Raising a lower bound a few Pauli strings at a time: 6 electrons in 4 orbitals of alanine with its C4–O5 bond stretched to 1.70 Å

Alanine (C₃H₇NO₂, SMILES CC(N)C(=O)O, with its heavy atoms numbered from the left), with its C4–O5 bond stretched from 1.20 to 1.70 Å. We keep 6 electrons in 4 localized RHF/6-31G orbitals, and freeze the other 42. Filled in the mean field: 1 = s(O5), 2 = p(O5), 3 = p′(O5). Empty: 4 = σ*(C4–O5).

Let a_p and b_p remove an up and a down electron from orbital p, and E_pq = a_p†a_q + b_p†b_q. Then H = Σ h_pq E_pq + ½ Σ (pq|rs) (E_pq E_rs − δ_qr E_ps) is defined by these rounded integrals, with h_pq = h_qp and (pq|rs) = (qp|rs) = (rs|pq). Any others are set to zero. That can drop small repulsion integrals. With that and the rounding, this H is only a model of the active space. Energies are in millihartree.
h11 = −4458, h22 = −3759, h33 = −3633, h44 = −3146, h12 = 2, h14 = −11, h24 = 2
(11|11) = 807, (11|22) = 735, (11|33) = 702, (11|44) = 626, (22|22) = 744, (22|33) = 644, (22|44) = 595, (33|33) = 684, (33|44) = 580, (44|44) = 654
(12|12) = 144, (13|13) = 133, (14|14) = 97, (23|23) = 34, (24|24) = 28, (34|34) = 27
(11|14) = 38, (22|14) = −13, (33|14) = −16, (44|14) = −47
(12|24) = −16, (13|34) = −14

Number the spin orbitals so that c_p = a_p and c_(p+4) = b_p. The Jordan–Wigner transformation gives each a qubit, with c_j = Z_1⋯Z_(j−1)(X_j + iY_j)/2, so that its occupation is (1 − Z_j)/2. Then H is the average of this sum and its image under the exchange of up and down, j ↔ j + 4:
−10623.25 + 2178.5 Z1 + 1516 Z2 + 1462 Z3 + 1094 Z4 + 2 Y1Y2 + 2 X1X2 + 295.5 Z1Z2 + 284.5 Z1Z3 + 264.5 Z1Z4 + 201.75 Z1Z5 + 367.5 Z1Z6 + 351 Z1Z7 + 313 Z1Z8 + 305 Z2Z3 + 283.5 Z2Z4 + 186 Z2Z6 + 322 Z2Z7 + 297.5 Z2Z8 + 276.5 Z3Z4 + 171 Z3Z7 + 290 Z3Z8 + 163.5 Z4Z8 + 2 Y2Z3Y4 + 2 X2Z3X4 − 1.5 Y1Z3Y4 + Y1Z2Y4 − 1.5 X1Z3X4 + X1Z2X4 − 29.5 Y1Z2Z3Y4 − 29.5 X1Z2Z3X4 + 36 Y1Y2Y5Y6 + 72 Y1Y2X5X6 + 36 X1X2X5X6 + 8.5 Y2Y3Y6Y7 + 17 Y2Y3X6X7 + 8.5 X2X3X6X7 + 6.75 Y3Y4Y7Y8 + 13.5 Y3Y4X7X8 + 6.75 X3X4X7X8 − 19 Y1Z2Z3Y4Z5 − 19 X1Z2Z3X4Z5 − 8 Y1Y2Y6Z7Y8 − 8 Y1Y2X6Z7X8 − 7 Y1Z2Y3Y7Y8 − 7 Y1Z2Y3X7X8 + 6.5 Y1Z2Z3Y4Z6 + 8 Y1Z2Z3Y4Z7 + 23.5 Y1Z2Z3Y4Z8 − 8 X1X2Y6Z7Y8 − 8 X1X2X6Z7X8 − 7 X1Z2X3Y7Y8 − 7 X1Z2X3X7X8 + 6.5 X1Z2Z3X4Z6 + 8 X1Z2Z3X4Z7 + 23.5 X1Z2Z3X4Z8 + 33.25 Y1Z2Y3Y5Z6Y7 + 66.5 Y1Z2Y3X5Z6X7 + 33.25 X1Z2X3X5Z6X7 + 7 Y2Z3Y4Y6Z7Y8 + 14 Y2Z3Y4X6Z7X8 + 7 X2Z3X4X6Z7X8 + 24.25 Y1Z2Z3Y4Y5Z6Z7Y8 + 48.5 Y1Z2Z3Y4X5Z6Z7X8 + 24.25 X1Z2Z3X4X5Z6Z7X8

E₀ is the lowest energy of this finite-basis H for N↑ = 3 up and N↓ = 3 down electrons. ⟨H⟩ is linear in the moments, the expectation values of Pauli strings. As H is real, we can take the state to be real. Then strings with an odd number of Y's have moment zero, and so do those that change N↑ by an odd number. We also average the state over the exchange, so that images have the same moment. Minimizing ⟨H⟩ over all values of the moments that meet a chosen set of necessary conditions is a semidefinite program, and gives a lower bound (the moment or sum-of-squares hierarchy, or bootstrap).

The conditions that we impose are:
- Box bounds: every moment is within ±1.
- The square O†O has ⟨O†O⟩ ≥ 0 for every real combination O of the operators in a chosen basis, so that their moment matrix ⟨A†B⟩ is positive semidefinite. The basis can hold 1 and any string that is quadratic in the fermions: a single Z, or X or Y on each of two qubits with Z's between them, times i if it has one Y. The matrix has two blocks: mixed, for those that change N↑ by one, and same-spin, for the others. A moment enters the program when it first appears in H or in a condition, so a larger basis can bring new unknowns. So we test a candidate on the known part of its matrix, leaving out the operators whose products with it are new moments.
- Sum rules: ⟨(2N↑ − 6)P⟩ = ⟨(2N↓ − 6)P⟩ = 0 for every operator P that the basis can hold, where 2N↑ = 4 − Z1 − Z2 − Z3 − Z4 and 2N↓ = 4 − Z5 − Z6 − Z7 − Z8.

This H is small enough to diagonalize, so we do that first. To make a trial state, we take the main kets of the exact lowest state, and optimize and round their amplitudes. This trial state, which we don't normalize, gives an upper bound. Its kets give the qubits in order, with Z = 1 on 0 and Z = −1 on 1.
ψ = 200|11101110⟩ − 9|01110111⟩ − 7|11011101⟩ − 7|10111011⟩
Its energy is U ≈ −13769.491, and its correlation energy, counted from its first ket, is 6.5. By the gap we mean U minus the lower bound, and by a gain or loss a rise or fall of the lower bound. We also use E₀ to judge our progress and decide when to stop.

We start with these operators in the basis:
Block same-spin: 1, Z1, Z2, Z3, Z4, Z5, Z6, Z7, Z8
The bound is then −14466.

At each step we look for single operators or small groups that would rule out the current minimizer, and shortlist them, mainly by cheap estimates that use ψ. We try each candidate by solving again, and keep the one that raises the bound most per operator. Those that we show or work through are picked afterwards: the winner, and a sample that favours large gains and violations. Choices are made before rounding, and ties or very near ties are broken arbitrarily. Gains, losses and computed bounds follow from the rounded gaps, so a very small gain or loss shows as zero. Moments, matrix entries, weights and other diagnostics are each rounded from unrounded values, so they can disagree in the last digits, or show as zero when small. Numbers are computed in floating point unless they are called proved. Proved bounds are rounded outwards, and the windows between them come from the printed numbers, as do percentages. By the minimizer we mean the optimal moments, taken near their analytic centre if they aren't unique.

In tables, O combines the new operators, and perhaps some already in the basis, so that its square has a negative average at the minimizer.

Steps 1 to 4, showing only what we keep:
step | gap | add | O | ⟨O†O⟩ | in ψ | gain
1 | 697 | Y1Z2Z3Y4 | Y1Z2Z3Y4 − Z5 − 1 | −3.0 | 1.0 | 122
2 | 575 | X5Z6Z7X8 | Z1 − Z3 − X5Z6Z7X8 | −3.0 | 1.0 | 47
3 | 528 | iX1Z2Z3Y4 | Y1Z2Z3Y4 + 0.7 iX1Z2Z3Y4 + 0.7 X5Z6Z7X8 | −0.79 | 0.46 | 49
4 | 479 | Y1Y2, X1X2, X5X6 | Y1Y2 + X1X2 + X5X6 + 1 | −8.0 | 2.0 | 79

The dual solution is a certificate: it writes ⟨H⟩ as the bound plus nonnegative terms, such as weighted squares. A term's slack is its value in ψ, so the slacks add up to the gap and show where the bound, or ψ, falls short. In a tight certificate, an operator's square can therefore have a large weight only if the operator nearly annihilates ψ. A certificate's split into squares isn't unique, so squares that we quote in different places can come from different splits.

Step 5. The gap is 400. We try 25 candidates.
Terms with most slack, taking at most one from each block: 67(1 + ⟨Y1Z2Y3X5Z6X7⟩) has 67; the square of Y1Y2 + 0.55 X5X6 + 0.5 X1X2 + 0.05 iX1Z2Z3Y4 + … with weight 66 has 37; 36(1 + ⟨Y1Y2Y5Y6⟩) has 36.
The off-diagonal moments that lower the minimizer's energy most, relative to ψ, are ⟨Y1Y2X5X6⟩ = −0.96 (0.00 in ψ; coefficient 72 in ⟨H⟩, counting every term with this moment), ⟨Y1Z2Y3X5Z6X7⟩ = −1 (0.00 in ψ; coefficient 66.5 in ⟨H⟩), ⟨Y1Y2Y5Y6⟩ = −1 (0.00 in ψ; coefficient 36 in ⟨H⟩) and ⟨Y1Z2Y3Y5Z6Y7⟩ = −1 (0.00 in ψ; coefficient 33.25 in ⟨H⟩).
As a check, we then solve for each operator not yet in block same-spin, with these gains: iY1X2 → 10; iY1Z2X3 → 0; Y1Z2Y3 → 0; iY1Z2Z3X4 → 0; iX1Y2 → 24; X1Z2X3 → 0; iX1Z2Y3 → 0; X1Z2Z3X4 → 18; iY2X3 → 0; Y2Y3 → 0; iY2Z3X4 → 0; Y2Z3Y4 → 7; X2X3 → 0; iX2Y3 → 0; X2Z3X4 → 7; iX2Z3Y4 → 0; iY3X4 → 0; Y3Y4 → 0; X3X4 → 0; iX3Y4 → 0; iY5X6 → 33; Y5Y6 → 72; iY5Z6X7 → 0; Y5Z6Y7 → 0; iY5Z6Z7X8 → 2; Y5Z6Z7Y8 → 23; iX5Y6 → 24; X5Z6X7 → 0; iX5Z6Y7 → 0; iX5Z6Z7Y8 → 1; iY6X7 → 0; Y6Y7 → 0; iY6Z7X8 → 0; Y6Z7Y8 → 14; X6X7 → 0; iX6Y7 → 0; X6Z7X8 → 14; iX6Z7Y8 → 0; iY7X8 → 0; Y7Y8 → 0; X7X8 → 0; iX7Y8 → 0.
The best of these is also the best of our candidates. We keep Y5Y6. To see why Y5Y6 and X5X6 go together, note that Y5Y6|11101110⟩ = −X5X6|11101110⟩. So this ket of ψ is annihilated by Y5Y6 + X5X6. Its square averages to 0.013 in ψ, against 1.0 for Y5Y6 alone. The new certificate has Y5Y6 in the square of X1X2 + Y1Y2 + 0.96 Y5Y6 + 0.96 X5X6 + …, with weight 19, and its cross terms with Y5Y6 supply 36 of the coefficient 72 of ⟨Y1Y2X5X6⟩ in ⟨H⟩.

Step 6. The gap is 328. We try 22 candidates, and show 8.
The minimizer has ⟨Y1Z2Z3Y4Y5Z6Z7Y8⟩ = −1 (−0.09 in ψ; coefficient 24.25 in ⟨H⟩) and ⟨Z1⟩ = −1.00. For O = Y1Z2Z3Y4 + 0.7 iX1Z2Z3Y4 + 0.7 Y5Z6Z7Y8,
⟨O†O⟩ = 1.98 + 1.4⟨Z1⟩ + 1.4⟨Y1Z2Z3Y4Y5Z6Z7Y8⟩ = 1.98 − 1.40 − 1.40 = −0.82, against 0.46 in ψ.
Adding Y5Z6Z7Y8 would constrain ⟨Y1Z2Z3Y4Y5Z6Z7Y8⟩, whose box-bound term has slack 22. It gains 23.
Other candidates:
add | O | ⟨O†O⟩ | in ψ | gain
X1Z2Z3X4, Y5Z6Z7Y8 | Y1Z2Z3Y4 − X1Z2Z3X4 + Y5Z6Z7Y8 − X5Z6Z7X8 | −3.4 | 0.02 | 42
Y2Z3Y4, Y6Z7Y8, X6Z7X8 | Y1Y2 + X1X2 − 0.8 Y6Z7Y8 − 0.8 X6Z7X8 − 0.6 Y2Z3Y4 | −5.2 | 2.8 | 32
Y6Z7Y8 | Y1Y2 + X1X2 − Y6Z7Y8 | −2.8 | 1.0 | 15
X6Z7X8 | Y1Y2 + X1X2 − X6Z7X8 | −2.8 | 1.0 | 15
Y1Z2Z3Z4Y5, iY3Z4Z5Z6X7, X3Z4Z5Z6X7 | X3Z4Z5Z6X7 − 0.7 Y1Z2Z3Z4Y5 − 0.7 iY3Z4Z5Z6X7 | −0.82 | 0.59 | 45
iY1Z2Z3Z4Z5Z6X7, Y1Z2Z3Z4Z5Z6Y7, iX3Z4Y5 | iY1Z2Z3Z4Z5Z6X7 + 0.7 Y1Z2Z3Z4Z5Z6Y7 + 0.7 iX3Z4Y5 | −0.82 | 0.59 | 45
X1Z2Z3Z4Z5Z6X7, iX1Z2Z3Z4Z5Z6Y7, iY3Z4X5 | iX1Z2Z3Z4Z5Z6Y7 − 0.7 X1Z2Z3Z4Z5Z6X7 + 0.7 iY3Z4X5 | −0.82 | 0.59 | 45
We keep Y5Z6Z7Y8.

Step 7. The gap is 305. We try 22 candidates, and show 11.
(a) The minimizer has ⟨Y1Y2X6Z7X8⟩ = 1 (0.00 in ψ; coefficient −8 in ⟨H⟩), ⟨X1X2X6Z7X8⟩ = 1 (0.00 in ψ; coefficient −8 in ⟨H⟩) and ⟨Z1Z2⟩ = 0.89. For O = Y1Y2 + X1X2 − X6Z7X8,
⟨O†O⟩ = 3 − 2⟨Z1Z2⟩ − 2⟨Y1Y2X6Z7X8⟩ − 2⟨X1X2X6Z7X8⟩ = 3.00 − 1.78 − 2.00 − 2.00 = −2.78, against 1.0 in ψ.
Adding X6Z7X8 would bring in the new moment ⟨Y1Z2Z3Y4X6Z7X8⟩, and constrain ⟨Y1Y2X6Z7X8⟩ and ⟨X1X2X6Z7X8⟩, whose box-bound terms have slack 8 + 8 = 16. It gains 15.
(b) The minimizer has ⟨X1Z2Z3X4X5Z6Z7X8⟩ = −1 (−0.09 in ψ; coefficient 24.25 in ⟨H⟩) and ⟨Z4⟩ = 0.92. For O = X1Z2Z3X4 + 0.7 iX1Z2Z3Y4 + 0.7 X5Z6Z7X8,
⟨O†O⟩ = 1.98 − 1.4⟨Z4⟩ + 1.4⟨X1Z2Z3X4X5Z6Z7X8⟩ = 1.98 − 1.29 − 1.40 = −0.71, against 0.47 in ψ.
Adding X1Z2Z3X4 would constrain ⟨X1Z2Z3X4X5Z6Z7X8⟩, whose box-bound term has slack 22. It gains 19.
Gains from other candidates: iY1X2 → 0; iX1Y2 → 0; Y2Z3Y4 and X6Z7X8 → 31; X2Z3X4 → 15; X2Z3X4 and Y6Z7Y8 → 31; X2Z3X4, Y6Z7Y8 and X6Z7X8 → 32; iY5X6 → 0; iX5Y6 → 0; X1Z2Z3Z4Z5Z6X7, iX1Z2Z3Z4Z5Z6Y7 and iY3Z4X5 → 45.
We keep X1Z2Z3X4.

Step 8. The gap is 286.3. We try 20 candidates, and show 10.
Terms with most slack: 67(1 + ⟨Y1Z2Y3X5Z6X7⟩) has 67; 33(1 + ⟨Y1Z2Y3Y5Z6Y7⟩) has 33.
(a) The minimizer has ⟨Y1Y2X6Z7X8⟩ = 1 (0.00 in ψ; coefficient −8 in ⟨H⟩), ⟨X1X2X6Z7X8⟩ = 1 (0.00 in ψ; coefficient −8 in ⟨H⟩) and ⟨Z1Z2⟩ = 0.83. For O = X2Z3X4 − 0.9 Y5Y6 − 0.9 X5X6,
⟨O†O⟩ = 2.62 − 1.8⟨Y1Y2X6Z7X8⟩ − 1.8⟨X1X2X6Z7X8⟩ − 1.62⟨Z1Z2⟩ = 2.62 − 1.80 − 1.80 − 1.34 = −2.32, against 1.0 in ψ.
Adding X2Z3X4 would bring in the new moments ⟨Y1Z2Z3Y4X6Z7X8⟩ and ⟨X1Z2Z3X4X6Z7X8⟩, and constrain ⟨Y1Y2X6Z7X8⟩ and ⟨X1X2X6Z7X8⟩, whose box-bound terms have slack 8 + 8 = 16. It gains 15.1.
(b) The minimizer has ⟨Y1Y2Y6Z7Y8⟩ = 1 (0.00 in ψ; coefficient −8 in ⟨H⟩), ⟨X1X2Y6Z7Y8⟩ = 1 (0.00 in ψ; coefficient −8 in ⟨H⟩), ⟨Y2Z3Y4X6Z7X8⟩ = −1 (−0.07 in ψ; coefficient 14 in ⟨H⟩) and ⟨X1Z3X4⟩ = 0.01. For O = Y2Z3Y4 − 0.8 Y5Y6 − 0.8 X5X6 + 0.5 X6Z7X8,
⟨O†O⟩ = 2.53 − 1.6⟨Y1Y2Y6Z7Y8⟩ − 1.6⟨X1X2Y6Z7Y8⟩ + ⟨Y2Z3Y4X6Z7X8⟩ − 1.28⟨Z1Z2⟩ − 0.8⟨X1Z3X4⟩ = 2.53 − 1.60 − 1.60 − 1.00 − 1.06 − 0.01 = −2.74, against 1.2 in ψ.
Adding Y2Z3Y4 and X6Z7X8 would bring in 4 new moments, and constrain ⟨Y2Z3Y4X6Z7X8⟩, ⟨Y1Y2Y6Z7Y8⟩, ⟨Y1Y2X6Z7X8⟩, ⟨X1X2Y6Z7Y8⟩ and ⟨X1X2X6Z7X8⟩, whose box-bound terms have slack 13 + 8 + 8 + 8 + 8 = 45. They gain 31.9, and separately they gain 15.2 and 15.1.
Gains from other candidates: iX1Y2 → 0.6; X2Z3X4 and Y6Z7Y8 → 31.9; X2Z3X4 and X6Z7X8 → 16.0; iY5X6 → 0.6; Y6Z7Y8 → 15.2; X6Z7X8 → 15.1; Y1Z2Z3Z4Y5, iY3Z4Z5Z6X7 and X3Z4Z5Z6X7 → 41.0; iY1Z2Z3Z4Z5Z6X7, Y1Z2Z3Z4Z5Z6Y7 and iX3Z4Y5 → 41.0.
We keep Y2Z3Y4 and X6Z7X8. The new certificate has Y2Z3Y4 in the square of Y2Z3Y4 + 0.99 X6Z7X8 − 0.6 Y1Y2 − 0.57 Y5Y6 + …, with weight 7.1, and its cross terms with Y2Z3Y4 supply all of the coefficient −8 of ⟨Y1Y2Y6Z7Y8⟩ in ⟨H⟩.

Step 9. The gap is 254.4. We try 18 candidates, and show 9.
(a) The minimizer has ⟨Y1Z2Y3X5Z6X7⟩ = −1 (0.00 in ψ; coefficient 66.5 in ⟨H⟩) and ⟨Z3⟩ = −0.99. For O = X3Z4Z5Z6X7 − 0.7 Y1Z2Z3Z4Y5 − 0.7 iY3Z4Z5Z6X7,
⟨O†O⟩ = 1.98 + 1.4⟨Y1Z2Y3X5Z6X7⟩ + 1.4⟨Z3⟩ = 1.98 − 1.40 − 1.39 = −0.81, against 0.59 in ψ.
Adding Y1Z2Z3Z4Y5, iY3Z4Z5Z6X7 and X3Z4Z5Z6X7 would constrain ⟨Y1Z2Y3X5Z6X7⟩, whose box-bound term has slack 67. They gain 40.6.
(b) The minimizer has ⟨Y2Z3Y4X6Z7X8⟩ = −1.00 (−0.07 in ψ; coefficient 14 in ⟨H⟩) and ⟨Z2⟩ = −0.84. For O = Y2Z3Y4 + 0.8 X6Z7X8 + 0.6 iX2Z3Y4,
⟨O†O⟩ = 2 + 1.6⟨Y2Z3Y4X6Z7X8⟩ + 1.2⟨Z2⟩ = 2.00 − 1.60 − 1.01 = −0.61, against 0.69 in ψ.
Adding iX2Z3Y4 gains 5.8.
Gains from other candidates: iX1Y2 → 0.6; iY2Z3X4 → 5.6; iX5Y6 → 0.5; iY6Z7X8 → 5.7; iX6Z7Y8 → 5.5; iY1Z2Z3Z4Z5Z6X7, Y1Z2Z3Z4Z5Z6Y7 and iX3Z4Y5 → 40.6; X1Z2Z3Z4Z5Z6X7, iX1Z2Z3Z4Z5Z6Y7 and iY3Z4X5 → 40.6.
We keep Y1Z2Z3Z4Y5, iY3Z4Z5Z6X7 and X3Z4Z5Z6X7.

Step 10. The gap is 213.8. We try 31 candidates, and show 8.
Off the diagonal, the energy is lowered most by ⟨Y1Z2Y3X5Z6X7⟩ = −0.57 (0.00 in ψ; coefficient 66.5 in ⟨H⟩), ⟨Y1Y2Y5Y6⟩ = −1.00 (0.00 in ψ; coefficient 36 in ⟨H⟩), ⟨X1X2X5X6⟩ = −0.99 (0.00 in ψ; coefficient 36 in ⟨H⟩) and ⟨Y1Z2Y3Y5Z6Y7⟩ = −1 (0.00 in ψ; coefficient 33.25 in ⟨H⟩).
add | O | ⟨O†O⟩ | in ψ | gain
iY1X2 | X1X2 − 0.7 iY1X2 + 0.7 X5X6 | −0.80 | 0.59 | 0.1
iY5X6 | X5X6 + 0.7 X1X2 − 0.7 iY5X6 | −0.80 | 0.59 | 0.2
iY6Z7X8 | X6Z7X8 + 0.7 Y2Z3Y4 − 0.7 iY6Z7X8 | −0.70 | 0.49 | 7.3
iX6Z7Y8 | X6Z7X8 + 0.8 Y2Z3Y4 + 0.6 iX6Z7Y8 | −0.46 | 0.70 | 4.1
Y1Z2Z3Z4Z5Z6Z7Y8, iX1Z2Z3Z4Y5, iX1Z2Z3Z4Z5Z6Z7Y8 | iY3Z4Z5Z6X7 − 0.9 iX1Z2Z3Z4Z5Z6Z7Y8 − 0.8 Y1Z2Z3Z4Z5Z6Z7Y8 − 0.8 X3Z4Z5Z6X7 + 0.5 iX1Z2Z3Z4Y5 | −3.5 | 0.31 | 67.9
iX1Z2Z3Z4Y5 | iX1Z2Z3Z4Y5 + 0.7 Y1Z2Z3Z4Y5 + 0.7 iY3Z4Z5Z6X7 | −0.80 | 0.59 | 54.0
Y2Z3Z4Z5Y6 | X3Z4Z5Z6X7 − 0.8 Y2Z3Z4Z5Y6 − 0.6 iY3Z4Z5Z6X7 | −0.58 | 0.81 | 6.8
Y4Y5 | X3Z4Z5Z6X7 + 0.8 Y4Y5 − 0.6 iY3Z4Z5Z6X7 | −0.58 | 0.80 | 6.8
We keep iX1Z2Z3Z4Y5. Note that iX1Z2Z3Z4Y5|11101110⟩ = −Y1Z2Z3Z4Y5|11101110⟩. So this ket of ψ is annihilated by iX1Z2Z3Z4Y5 + Y1Z2Z3Z4Y5. Its square averages to 0.008 in ψ, against 1.0 for iX1Z2Z3Z4Y5 alone. The new certificate has iX1Z2Z3Z4Y5 in the square of Y1Z2Z3Z4Y5 + 0.95 iX1Z2Z3Z4Y5 − 0.39 X3Z4Z5Z6X7 + 0.21 iY3Z4Z5Z6X7, with weight 85, and its cross terms with iX1Z2Z3Z4Y5 supply all of the coefficient 33.25 of ⟨X1Z2X3X5Z6X7⟩ in ⟨H⟩.

Step 11. The gap is 159.8. We try 30 candidates, and show 9.
(a) The minimizer has ⟨Y1Z2Y3Y5Z6Y7⟩ = −1 (0.00 in ψ; coefficient 33.25 in ⟨H⟩) and ⟨Z1⟩ = −0.98. For O = iY1Z2Z3Z4X5 + 0.7 Y1Z2Z3Z4Y5 + 0.7 iX3Z4Z5Z6Y7,
⟨O†O⟩ = 1.98 + 1.4⟨Z1⟩ + 1.4⟨Y1Z2Y3Y5Z6Y7⟩ = 1.98 − 1.37 − 1.40 = −0.79, against 0.59 in ψ.
Adding iY1Z2Z3Z4X5 and iX3Z4Z5Z6Y7 would bring in the new moments ⟨Y1Z2X3Y5Z6X7⟩ and ⟨X1Z2Y3X5Z6Y7⟩, and constrain ⟨Y1Z2Y3Y5Z6Y7⟩, whose box-bound term has slack 33. They gain 36.6, and separately they gain 1.7 and 2.0.
(b) The minimizer has ⟨Y2Z3Y4X6Z7X8⟩ = −1.00 (−0.07 in ψ; coefficient 14 in ⟨H⟩) and ⟨Z2⟩ = −0.87. For O = X6Z7X8 + 0.8 Y2Z3Y4 − 0.7 iY6Z7X8,
⟨O†O⟩ = 2.13 + 1.6⟨Y2Z3Y4X6Z7X8⟩ + 1.4⟨Z2⟩ = 2.13 − 1.60 − 1.22 = −0.69, against 0.62 in ψ.
Adding iY6Z7X8 would bring in the new moment ⟨X1Z2Z3Y4Y6Z7X8⟩. It gains 6.1.
Gains from other candidates: iX1Y2 → 0.3; iX2Z3Y4 → 6.2; iX5Y6 → 0.3; Y1Z2Z3Z4Z5Z6Z7Y8 and iX1Z2Z3Z4Z5Z6Z7Y8 → 13.9; iX1Z2Z3Z4Z5Z6Z7Y8 → 6.1; Y2Z3Z4Z5Y6 → 13.0; iX4Z5Z6Z7Y8 → 5.8.
We keep iY1Z2Z3Z4X5 and iX3Z4Z5Z6Y7. Note that iY1Z2Z3Z4X5|11101110⟩ = −Y1Z2Z3Z4Y5|11101110⟩. So this ket of ψ is annihilated by iY1Z2Z3Z4X5 + Y1Z2Z3Z4Y5. Its square averages to 0.008 in ψ, against 1.0 for iY1Z2Z3Z4X5 alone. The new certificate has iY1Z2Z3Z4X5 in the square of Y1Z2Z3Z4Y5 + 0.85 iY1Z2Z3Z4X5 + 0.46 iX3Z4Z5Z6Y7 − 0.45 X3Z4Z5Z6X7 + …, with weight 43, and its cross terms with iY1Z2Z3Z4X5 supply all of the coefficient 33.25 of ⟨Y1Z2Y3Y5Z6Y7⟩ in ⟨H⟩.

Step 12. The gap is 123.2. We try 31 candidates, and show 11.
Terms with most slack: 17(1 + ⟨Y2Y3X6X7⟩) has 17; the square of Y2Z3Y4 + 0.99 X6Z7X8 − 0.63 Y1Y2 − 0.63 X1X2 + … with weight 7.1 has 13.
(a) The minimizer has ⟨X1Z2Z3X4X5Z6Z7X8⟩ = −0.42 (−0.09 in ψ; coefficient 24.25 in ⟨H⟩) and ⟨Z1⟩ = −0.99. For O = X5Z6Z7X8 − 0.9 iY5Z6Z7X8 + 0.4 X1Z2Z3X4,
⟨O†O⟩ = 1.97 + 1.8⟨Z1⟩ + 0.8⟨X1Z2Z3X4X5Z6Z7X8⟩ = 1.970 − 1.782 − 0.336 = −0.148, against 0.11 in ψ.
Adding iY5Z6Z7X8 would bring in the new moment ⟨X1Z2Z3Y4Y5Z6Z7X8⟩. It gains 3.6.
(b) The minimizer has ⟨Y2Y3X6X7⟩ = −1 (0.00 in ψ; coefficient 17 in ⟨H⟩) and ⟨Z3⟩ = −0.97. For O = X3Z4Z5Z6X7 − 0.7 Y2Z3Z4Z5Y6 − 0.7 iY3Z4Z5Z6X7,
⟨O†O⟩ = 1.98 + 1.4⟨Y2Y3X6X7⟩ + 1.4⟨Z3⟩ = 1.98 − 1.40 − 1.36 = −0.78, against 0.59 in ψ.
Adding Y2Z3Z4Z5Y6 would bring in the new moment ⟨X1Y2Y5X6⟩, and constrain ⟨Y2Y3X6X7⟩, whose box-bound term has slack 17. It gains 16.1.
Gains from other candidates: iY6Z7X8 → 6.1; Y1Z2Z3Z4Z5Z6Z7Y8, iX1Z2Z3Z4Z5Z6Z7Y8 and Y4Z5Z6Z7Y8 → 26.9; iY2Z3Z4Z5X6 → 6.1; Y2Z3Z4Z5Y6 and iX2Z3Z4Z5Y6 → 24.1; X2Z3Z4Z5X6 → 0.0; iX2Z3Z4Z5Y6 → 6.1; Y3Z4Z5Z6Y7 → 1.5; iY4Z5Z6Z7X8 → 8.5; Y4Z5Z6Z7Y8 → 12.9.
We keep Y2Z3Z4Z5Y6.

Step 13. The gap is 107.1. We try 31 candidates, and show 9.
(a) The minimizer has ⟨Y2Z3Y4X6Z7X8⟩ = −1.00 (−0.07 in ψ; coefficient 14 in ⟨H⟩) and ⟨Z2⟩ = −0.87. For O = X6Z7X8 + 0.8 Y2Z3Y4 − 0.7 iY6Z7X8,
⟨O†O⟩ = 2.13 + 1.6⟨Y2Z3Y4X6Z7X8⟩ + 1.4⟨Z2⟩ = 2.13 − 1.60 − 1.22 = −0.69, against 0.62 in ψ.
Adding iY6Z7X8 would bring in the new moment ⟨X1Z2Z3Y4Y6Z7X8⟩. It gains 6.1.
(b) The minimizer has ⟨Y3Y4X7X8⟩ = −1 (−0.07 in ψ; coefficient 13.5 in ⟨H⟩) and ⟨Z3⟩ = −0.96. For O = X3Z4Z5Z6X7 − 0.7 iY3Z4Z5Z6X7 − 0.7 Y4Z5Z6Z7Y8,
⟨O†O⟩ = 1.98 + 1.4⟨Z3⟩ + 1.4⟨Y3Y4X7X8⟩ = 1.98 − 1.34 − 1.40 = −0.76, against 0.49 in ψ.
Adding Y4Z5Z6Z7Y8 would bring in the new moments ⟨X1Z2Z3Y4Y5Z6Z7X8⟩ and ⟨X2Z3Y4Y6Z7X8⟩, and constrain ⟨Y3Y4X7X8⟩, whose box-bound term has slack 13. It gains 11.4.
Gains from other candidates: iY1Z2Z3X4 → 3.7; iY2Z3X4 → 5.5; iY2Z3Z4Z5X6 → 8.0; X2Z3Z4Z5X6 → 0.0; iX2Z3Z4Z5Y6 → 8.0; iY4X5, Y4Y5 and Y4Z5Z6Z7Y8 → 25.4; X4Z5Z6Z7X8 → 0.8.
We keep Y4Z5Z6Z7Y8.

Step 14. The gap is 95.7. We try 31 candidates, and show 9.
(a) The minimizer has ⟨X3X4X7X8⟩ = −1 (−0.07 in ψ; coefficient 6.75 in ⟨H⟩) and ⟨Z3⟩ = −0.95. For O = iX3Z4Z5Z6Y7 − 0.7 X3Z4Z5Z6X7 + 0.7 iY4Z5Z6Z7X8,
⟨O†O⟩ = 1.98 + 1.4⟨Z3⟩ + 1.4⟨X3X4X7X8⟩ = 1.98 − 1.33 − 1.40 = −0.75, against 0.49 in ψ.
Adding iY4Z5Z6Z7X8 would bring in the new moments ⟨Y1Z2Z3X4Y5Z6Z7X8⟩ and ⟨Y3X4Y7X8⟩, and constrain ⟨X3X4X7X8⟩, whose box-bound term has slack 6. It gains 11.1.
(b) The minimizer has ⟨Y2Y3Y6Y7⟩ = −1 (0.00 in ψ; coefficient 8.5 in ⟨H⟩). For O = iX3Z4Z5Z6Y7 + 0.7 iY2Z3Z4Z5X6 − 0.7 X3Z4Z5Z6X7,
⟨O†O⟩ = 1.98 + 1.4⟨Y2Y3Y6Y7⟩ + 1.4⟨Z3⟩ = 1.98 − 1.40 − 1.33 = −0.75, against 0.59 in ψ.
Adding iY2Z3Z4Z5X6 would bring in the new moments ⟨Y1X2Y5X6⟩ and ⟨Y2X3Y6X7⟩, and constrain ⟨Y2Y3Y6Y7⟩, whose box-bound term has slack 9. It gains 9.2.
Gains from other candidates: iX2Z3Y4 and iY6Z7X8 → 8.7; iY6Z7X8 → 6.2; Y1Z2Z3Z4Z5Z6Z7Y8 → 6.8; Y1Z2Z3Z4Z5Z6Z7Y8 and iX1Z2Z3Z4Z5Z6Z7Y8 → 14.0; X2Z3Z4Z5X6 → 2.1; X2Z3Z4Z5X6 and X4Z5Z6Z7X8 → 3.0; iY4X5 and Y4Y5 → 14.0.
We keep iY4Z5Z6Z7X8. Note that iY4Z5Z6Z7X8|11101110⟩ = Y4Z5Z6Z7Y8|11101110⟩. So this ket of ψ is annihilated by iY4Z5Z6Z7X8 − Y4Z5Z6Z7Y8. Its square averages to 0.018 in ψ, against 1.0 for iY4Z5Z6Z7X8 alone. The new certificate has iY4Z5Z6Z7X8 in the square of iX1Z2Z3Z4Y5 + 0.96 Y1Z2Z3Z4Y5 + 0.52 iY4Z5Z6Z7X8 − 0.39 Y4Z5Z6Z7Y8 + …, with weight 18, and its cross terms with iY4Z5Z6Z7X8 supply 18 of the coefficient 24.25 of ⟨X1Z2Z3X4X5Z6Z7X8⟩ in ⟨H⟩.

Step 15. The gap is 84.6. We try 31 candidates, and show 7.
Terms with most slack: the square of Y2Z3Y4 + 0.99 X6Z7X8 − 0.63 Y1Y2 − 0.63 X1X2 + … with weight 7.1 has 13; 8.5(1 + ⟨Y2Y3Y6Y7⟩) has 9.
(a) The minimizer has ⟨X2X3X6X7⟩ = −1 (0.00 in ψ; coefficient 8.5 in ⟨H⟩), ⟨X2Z3X4X6Z7X8⟩ = −1 (−0.07 in ψ; coefficient 7 in ⟨H⟩), ⟨Z2⟩ = −0.92 and ⟨Y3X4Y7X8⟩ = −0.01. For O = iX2Z3Z4Z5Y6 + 0.6 iY3Z4Z5Z6X7 + 0.6 iY4Z5Z6Z7X8 + 0.5 Y2Z3Z4Z5Y6,
⟨O†O⟩ = 1.97 + 1.2⟨X2X3X6X7⟩ + 1.2⟨X2Z3X4X6Z7X8⟩ + ⟨Z2⟩ − 0.72⟨Y3X4Y7X8⟩ = 1.97 − 1.20 − 1.20 − 0.92 + 0.01 = −1.34, against 0.84 in ψ.
Adding iX2Z3Z4Z5Y6 would bring in the new moments ⟨X1Y2X5Y6⟩ and ⟨X2Y3X6Y7⟩, and constrain ⟨X2X3X6X7⟩ and ⟨X2Z3X4X6Z7X8⟩, whose box-bound terms have slack 9 + 7 = 16. It gains 13.8.
(b) The minimizer has ⟨Y2Z3Y4X6Z7X8⟩ = −1.00 (−0.07 in ψ; coefficient 14 in ⟨H⟩) and ⟨Z4⟩ = 0.88. For O = Y2Z3Y4 + 0.8 X6Z7X8 − 0.7 iY2Z3X4,
⟨O†O⟩ = 2.13 + 1.6⟨Y2Z3Y4X6Z7X8⟩ − 1.4⟨Z4⟩ = 2.13 − 1.60 − 1.23 = −0.70, against 0.63 in ψ.
Adding iY2Z3X4 gains 6.5.
Gains from other candidates: X2Z3X4 → 0.4; iX2Z3Y4 → 7.6; X1Z2Z3Z4X5 → 1.3; X2Z3Z4Z5X6 → 7.9; iX4Z5Z6Z7Y8 → 6.2.
We keep iX2Z3Z4Z5Y6. Note that iX2Z3Z4Z5Y6|11101110⟩ = −Y2Z3Z4Z5Y6|11101110⟩. So this ket of ψ is annihilated by iX2Z3Z4Z5Y6 + Y2Z3Z4Z5Y6. Its square averages to 0.005 in ψ, against 1.0 for iX2Z3Z4Z5Y6 alone. The new certificate has iX2Z3Z4Z5Y6 in the square of iX2Z3Z4Z5Y6 + 0.87 Y2Z3Z4Z5Y6 − 0.65 X3Z4Z5Z6X7 + 0.64 iY3Z4Z5Z6X7 + …, with weight 6.6, and its cross terms with iX2Z3Z4Z5Y6 supply all of the coefficient 8.5 of ⟨X2X3X6X7⟩ in ⟨H⟩.

Step 16. The gap is 70.8. We try 31 candidates, and show 7.
Off the diagonal, the energy is lowered most by ⟨Y2Z3Y4X6Z7X8⟩ = −1.00 (−0.07 in ψ; coefficient 14 in ⟨H⟩), ⟨Y2Y3Y6Y7⟩ = −1 (0.00 in ψ; coefficient 8.5 in ⟨H⟩) and ⟨Y1Y2X5X6⟩ = −0.10 (0.00 in ψ; coefficient 72 in ⟨H⟩).
add | O | ⟨O†O⟩ | in ψ | gain
iX2Z3Y4 | Y2Z3Y4 + 0.8 X6Z7X8 + 0.7 iX2Z3Y4 | −0.70 | 0.62 | 6.6
iX5Y6 | Y5Y6 + iX5Y6 + 0.4 Y1Y2 + 0.4 X1X2 | −0.056 | 0.015 | 0.3
iY1Z2Z3Z4Z5Z6Z7X8 | iX3Z4Z5Z6Y7 − 0.7 iY1Z2Z3Z4Z5Z6Z7X8 − 0.7 X3Z4Z5Z6X7 | −0.77 | 0.58 | 6.6
Y1Z2Z3Z4Z5Z6Z7Y8 | X3Z4Z5Z6X7 + 0.7 Y1Z2Z3Z4Z5Z6Z7Y8 − 0.7 iY3Z4Z5Z6X7 | −0.77 | 0.58 | 6.8
iY4X5, Y4Y5 | X3Z4Z5Z6X7 − iX3Z4Z5Z6Y7 + iY4X5 + Y4Y5 | −3.9 | 0.01 | 14.6
X4Z5Z6Z7X8 | Y2Z3Z4Z5Y6 − 0.8 X4Z5Z6Z7X8 + 0.7 iX2Z3Z4Z5Y6 | −0.70 | 0.62 | 11.0
iX4Z5Z6Z7Y8 | iY3Z4Z5Z6X7 − 0.7 X3Z4Z5Z6X7 + 0.7 iX4Z5Z6Z7Y8 | −0.77 | 0.49 | 5.5
We keep X4Z5Z6Z7X8.

Step 17. The gap is 59.8. We try 31 candidates, and show 6.
Terms with most slack: 8.5(1 + ⟨Y2Y3Y6Y7⟩) has 9; 7.0(1 − ⟨Y1Z2Y3Y7Y8⟩) has 7.
add | O | ⟨O†O⟩ | in ψ | gain
iY2Z3X4, Y6Z7Y8, iX6Z7Y8 | Y2Z3Y4 + Y6Z7Y8 − 0.6 iY2Z3X4 + 0.6 iX6Z7Y8 | −1.3 | 0.24 | 7.5
iY5Z6Z7X8 | X5Z6Z7X8 − 0.9 iY5Z6Z7X8 + 0.8 Z2 + 0.8 Z4 | −0.21 | 0.026 | 4.3
iY6Z7X8 | X6Z7X8 − 0.8 iY6Z7X8 + 0.5 Y2Z3Y4 − 0.4 Y1Y2 − 0.2 Y5Y6 | −0.049 | 0.42 | 0.9
iY2Z3Z4Z5X6 | iX3Z4Z5Z6Y7 + 0.7 iY2Z3Z4Z5X6 − 0.7 X3Z4Z5Z6X7 | −0.79 | 0.59 | 11.4
iX4Y5 | iY3Z4Z5Z6X7 − 0.7 X3Z4Z5Z6X7 − 0.7 iX4Y5 | −0.79 | 0.58 | 7.0
iX4Z5Z6Z7Y8 | iY3Z4Z5Z6X7 − 0.7 X3Z4Z5Z6X7 + 0.7 iX4Z5Z6Z7Y8 | −0.79 | 0.49 | 12.7
We keep iX4Z5Z6Z7Y8.

Step 18. The gap is 47.1. We try 30 candidates, and show 10.
Off the diagonal, the energy is lowered most by ⟨Y2Y3Y6Y7⟩ = −1 (0.00 in ψ; coefficient 8.5 in ⟨H⟩), ⟨Y1Z2Y3Y7Y8⟩ = 1 (0.00 in ψ; coefficient −7 in ⟨H⟩), ⟨Y1Z2Y3X7X8⟩ = 1 (0.00 in ψ; coefficient −7 in ⟨H⟩) and ⟨X1Z2X3Y7Y8⟩ = 1 (0.00 in ψ; coefficient −7 in ⟨H⟩).
add | O | ⟨O†O⟩ | in ψ | gain
iX2Z3Y4, Y6Z7Y8, iX6Z7Y8 | Y2Z3Y4 + Y6Z7Y8 + 0.6 iX2Z3Y4 + 0.6 iX6Z7Y8 | −1.5 | 0.24 | 7.4
iY5Z6Z7X8 | iY5Z6Z7X8 − X5Z6Z7X8 − 0.6 Z4 − 0.55 Z5 − 0.1 Y1Z2Z3Y4 | −0.033 | 0.0059 | 0.4
iX5Z6Z7Y8 | Y5Z6Z7Y8 + iX5Z6Z7Y8 + 0.7 X5X6 + 0.6 Y5Y6 − 0.3 Y2Z3Y4 + 0.1 X1Z2Z3X4 | −0.038 | 0.11 | 0.1
Y6Z7Y8 | Y6Z7Y8 + 0.7 Y2Z3Y4 − 0.7 X6Z7X8 | −0.65 | 0.56 | 3.6
Y1Z2Z3Z4Z5Z6Z7Y8, iX1Z2Z3Z4Z5Z6Z7Y8 | Y1Z2Z3Z4Z5Z6Z7Y8 + iX1Z2Z3Z4Z5Z6Z7Y8 − iY3Z4Z5Z6X7 + X3Z4Z5Z6X7 | −4.0 | 0.01 | 14.1
Y1Z2Z3Z4Z5Z6Z7Y8, iX1Z2Z3Z4Z5Z6Z7Y8, Y4Y5 | X3Z4Z5Z6X7 + 0.8 Y1Z2Z3Z4Z5Z6Z7Y8 + 0.8 iX1Z2Z3Z4Z5Z6Z7Y8 − 0.8 iY3Z4Z5Z6X7 + 0.4 Y4Y5 | −3.4 | 0.27 | 21.0
Y1Z2Z3Z4Z5Z6Z7Y8, Y4Y5 | X3Z4Z5Z6X7 + 0.6 Y1Z2Z3Z4Z5Z6Z7Y8 − 0.6 iY3Z4Z5Z6X7 + 0.6 Y4Y5 | −1.4 | 0.95 | 13.4
X1Z2Z3Z4X5 | Y1Z2Z3Z4Y5 + X1Z2Z3Z4X5 − 0.7 Y2Z3Z4Z5Y6 − 0.7 iX2Z3Z4Z5Y6 | −0.041 | 0.0024 | 0.0
iY2Z3Z4Z5X6 | iY2Z3Z4Z5X6 + 0.6 Y2Z3Z4Z5Y6 + 0.6 iX3Z4Z5Z6Y7 + 0.6 iX4Z5Z6Z7Y8 | −1.6 | 0.75 | 14.7
iY4X5, Y4Y5 | X3Z4Z5Z6X7 − iX3Z4Z5Z6Y7 + iY4X5 + Y4Y5 | −4.0 | 0.01 | 14.2
We keep iY2Z3Z4Z5X6.

Steps 19 to 21, showing only what we keep:
step | gap | add | O | ⟨O†O⟩ | in ψ | gain
19 | 32.4 | iY4X5, Y4Y5 | X3Z4Z5Z6X7 − iX3Z4Z5Z6Y7 + iY4X5 + Y4Y5 | −3.9 | 0.01 | 14.5
20 | 17.92 | Y1Z2Z3Z4Z5Z6Z7Y8, iX1Z2Z3Z4Z5Z6Z7Y8 | Y1Z2Z3Z4Z5Z6Z7Y8 + iX1Z2Z3Z4Z5Z6Z7Y8 − iY3Z4Z5Z6X7 + X3Z4Z5Z6X7 | −4.0 | 0.01 | 14.16
21 | 3.76 | X2Z3Z4Z5X6 | Y1Z2Z3Z4Z5Z6Z7Y8 + X2Z3Z4Z5X6 + 0.9 iX1Z2Z3Z4Z5Z6Z7Y8 + 0.9 Y2Z3Z4Z5Y6 | −0.36 | 0.027 | 3.46

With 29 operators added, the bound is −13769.787 and the gap is 0.296. We stop here to keep the program small.

Gains from completing one block: same-spin → 0.242; mixed → 0.245.
Putting every allowed operator into the basis would leave a gap of 0.051.

The sum-of-squares certificate for the conditions that we chose, rounded to rational numbers and verified in exact arithmetic, proves E₀ ≥ −13769.788. These are some of its main squares:
weight | operator | slack
289 | Y1Z2Z3Z4Y5 + 0.52 iX1Z2Z3Z4Y5 + 0.48 iY1Z2Z3Z4X5 − 0.12 X2Z3Z4Z5X6 + … | 0.008
84 | X3Z4Z5Z6X7 − 0.5 iY3Z4Z5Z6X7 − 0.5 iX3Z4Z5Z6Y7 − 0.1 Y2Z3Z4Z5Y6 + … | 0.002
74 | iX1Z2Z3Y4 + 0.93 Y1Z2Z3Y4 − 0.26 Z1 + 0.22 Z5 + … | 0.008
45 | iX1Z2Z3Z4Y5 − 0.99 iY1Z2Z3Z4X5 − 0.59 Y1Z2Z3Z4Z5Z6Z7Y8 − 0.58 iX1Z2Z3Z4Z5Z6Z7Y8 + … | 0.002
26 | iX1Z2Z3Z4Z5Z6Z7Y8 + 0.92 Y1Z2Z3Z4Z5Z6Z7Y8 + 0.87 iY4X5 + 0.78 Y4Y5 + … | 0.004
24 | iY2Z3Z4Z5X6 − 0.78 X2Z3Z4Z5X6 + 0.77 Y2Z3Z4Z5Y6 + 0.55 iX2Z3Z4Z5Y6 + … | 0.010

With the trial state, we have proved −13769.788 ≤ E₀ ≤ −13769.491, a window of 0.297, or 4.6% of ψ's correlation energy. Our earlier diagonalization gave E₀ ≈ −13769.542, so the lower bound is off by 0.246 and the upper by 0.051.